A Landau-level droplet of five spin-polarized fermions at L = 36 with Coulomb repulsion: bounds from smaller clusters

Five spin-polarized fermions in the plane are restricted to one Landau level, with orbitals of angular momentum 0, 1, 2, … and total angular momentum L = 36, which leaves 427 states. A pair of relative angular momentum m (odd) has the energy V_m = (2m − 1)!!/(2m)!!, which is 1/r in the lowest level, scaled. Bound the least interaction energy E.

Bounds are rounded outwards (lower ones down, upper ones up), the certificate's constant down, and the first term of each S(x) up. Gaps come from the printed numbers.

The energy is Σ V_m n_m, where n_m ≥ 0 is the mean number of pairs with that m, so conditions on the n_m bound it from below. The m of the 10 pairs sum to 5/2 times the part of L that isn't in the centre of mass, so Σ m n_m ≤ 5·36/2 = 90, a mean m ≤ 9. The optimum, on the convex hull of V_m, is n₉ = 10, with V₉ ≈ 0.18547, so E ≥ 10·0.18547 → 1.854.

The guiding-centre structure factor at wave number √x is a mean square. Averaged over directions, that says S(x) = 2.5 exp(x/2) + Σ n_m L_m(x) ≥ 0, with Laguerre's L_m. With the first term rounded up, that optimum has S(0.4) ≈ 3.06 + 10·(−0.492) ≈ −1.9. Imposing it at 19 points up to x = 5 gives 2.021, at n₅ ≈ 4.40, n₇ ≈ 2.00 and n₁₅ ≈ 3.60 (rounded afterwards). The rounded certificate is V_m ≥ 0.32928 − 0.0109 m + 0.0952 L_m(0.4) for m = 1, 3, …, 35, so E ≥ 10·0.32928 − 0.0109·90 − 0.0952·3.06 ≥ 2.020. The unrounded certificate, which isn't printed, proves the stronger 2.021.

Clusters give another bound. Let e_k(M) be the least energy of k particles with angular momentum M. Any k of the five have the same energy per pair as the whole, and a mean internal M ≤ 36(k − 1)/4, so the lower convex hull of e_k over all M ≤ 36 bounds that energy. Only M near the mean are listed, but the hull also takes in the others, bounded by diagonalization or by the hull for k − 1.
k = 3, mean M ≤ 18: for M = 13 to 23, e₃ ≥ 0.6986, 0.6823, 0.6234, 0.6234, 0.6117, 0.5682, 0.5682, 0.5597, 0.5255, 0.5255, 0.5188. The hull rests on M = 18, so E ≥ (10/3)·0.5682 ≥ 1.894.
k = 4, mean M ≤ 27: for M = 22 to 32, e₄ ≥ 1.3289, 1.3289, 1.305, 1.2838, 1.219, 1.219, 1.2018, 1.1857, 1.1322, 1.1322, 1.1183. The hull rests on M = 26 and 30, so E ≥ (10/6)·[(3/4)·1.219 + (1/4)·1.1322] ≥ 1.995.

From above, the best single configuration, in the orbitals 1, 2, 10, 11, 12, has n₁, n₃, …, n₁₅ ≈ 0.86, 2.66, 0.66, 1.12, 1.42, 1.16, 0.34, 0.27 and, from all its unrounded n_m, E ≤ 2.399. Diagonalization gives 0.01, 1.78, 2.22, 1.28, 0.96, 0.97, 0.97, 0.83 and E ≤ 2.118, with one unit of L in the centre of mass.
bound | largest matrix | E ≥ | gap/2.118 | time
pairs | 1 | 1.854 | 12% | –
pairs and S(x) | 1 | 2.021 | 4.6% | 7 ms
k = 3 | 44 | 1.894 | 11% | 20 ms
k = 4 | 297 | 1.995 | 5.8% | 0.1 s

For L = 33 to 38, the best of these methods, rerun at each L, put E in [2.103, 2.219], [2.076, 2.171], [2.048, 2.118], [2.021, 2.118], [1.994, 2.088], [1.967, 2.050].